Glauber dynamics of a soft Widom–Rowlinson mixture on the honeycomb lattice

Every site of the honeycomb lattice (each site has 3 neighbours) has a particle A or B, or none (0). A configuration's weight has a factor 1/2 per bond that joins A to B and 3 per particle. At rate 1 each site is redrawn given the rest. Bound the generator's least nonzero decay rate Δ, for all large periodic systems whose sides are multiples of 6 cells.

All bounds and ranges are rounded outwards (lower limits down, upper ones up). The percentage width comes from the printed bounds.

Dobrushin's bound. A one-site difference between two coupled copies heals at rate 1. It spreads to a neighbour no faster than its influence, the total variation by which it changes that neighbour's law. So Δ ≥ 1 − Σ influence. Throughout, outside neighbours are treated as independent, even if shared or adjacent, which only adds cases. A site's law, as one neighbour (the partner) changes, with one row for each value of its odds, up to symmetry:
other neighbours | odds A:0:B without the partner | odds if the partner is A, 0, B | influence
AB | 3:2:3 | 6:4:3, 3:2:3, 3:4:6 | 3/13
00 | 3:1:3 | 6:2:3, 3:1:3, 3:2:6 | 3/11
A0 | 6:2:3 | 12:4:3, 6:2:3, 3:2:3 | 39/152
AA | 12:4:3 | 24:8:3, 12:4:3, 6:4:3 | 102/455
Here 1 − (3·3/11) gives Δ ≥ 2/11.

Pairs. Minus the generator is a sum H of projectors hₓ = 1 − (conditional average over site x), which commute unless adjacent, so H² ≥ H + Σ{h,h′} over bonds. Also {h,h′} ≥ −c(h + h′), with c the two sites' maximal correlation given the rest. The largest distinct values:
their odds without each other | joint weights | c²
3:1:3, 3:1:3 | [[18,6,9], [6,2,6], [9,6,18]] | 9/121
So the largest c equals the largest influence, and this gains nothing on Dobrushin.

The coefficient of h may depend on the other sites, which h leaves alone. An exact check shows {h,h′} + ah + a′h′ ≥ 0 with these a, listed by the site's odds without its partner, for partner A, 0, B:
12:4:3 → 0.24, 0.18, 0.21; 6:2:3 → 0.27, 0.21, 0.25; 3:2:3 → 0.25, 0.21, 0.25; 3:2:6 → 0.25, 0.21, 0.27; 3:4:12 → 0.21, 0.18, 0.24; 3:1:3 → 0.29, 0.24, 0.29
Over its bonds, a site's a add up, for example, to 0.18 + 2·0.27 = 0.72 amid AA0; 0.21 + 2·0.25 = 0.71 amid AAB; 2·0.21 + 0.29 = 0.71 amid A00; 0.25 + 0.21 + 0.25 = 0.71 amid A0B; 2·0.25 + 0.21 = 0.71 amid ABB; 2·0.21 + 0.29 = 0.71 amid 00B; 2·0.27 + 0.18 = 0.72 amid 0BB. The largest possible sum is 0.72, so Δ ≥ 0.28.

Clusters. A semidefinite program shares the products in H² among the bonds and the connected sets of k sites, so that each set's Σb{h,h′} + Σah is ≥ 0 for every boundary. Then Δ ≥ 1 − Σa, summed over the sets that contain a site.
k | shapes | boundary cases | Δ ≥ (each a constant) | Δ ≥ (each a depends on the neighbours) | unknowns in the latter | seconds
2 | 1 | 21 | 0.181 | 0.304 | 18 | 0.04
3 | 1 | 84 | 0.228 | 0.320 | 56 | 0.6
Without the positive products of non-neighbours, k = 3 gives 0.317.

Upper bound. Δ ≤ ⟨H²⟩/⟨H⟩ for any test function. Take Σεₓuₓ, with u = 1, 0, −1 on A, 0, B and ε of one sign. With dₓ = hₓuₓ, the ratio is 1 + 2Σ_bonds Re(ε*ε′)⟨dd′⟩/Σ_sites |ε|²⟨d²⟩. Each average lies between its extremes over all boundary conditions of a surrounding patch:
patch | ⟨d²⟩ | ⟨dd′⟩ | Δ ≤
6 sites (0.01 s) | 0.601 to 0.648 | −0.147 to −0.128 | 0.408
10 sites (0.02 s) | 0.618 to 0.634 | −0.143 to −0.133 | 0.371
12 sites (0.1 s) | 0.622 to 0.633 | −0.142 to −0.135 | 0.361
Per cell, the last is 1 + (−6·0.135)/(2·0.633). So 0.320 ≤ Δ ≤ 0.361, a width of 11% of the upper bound.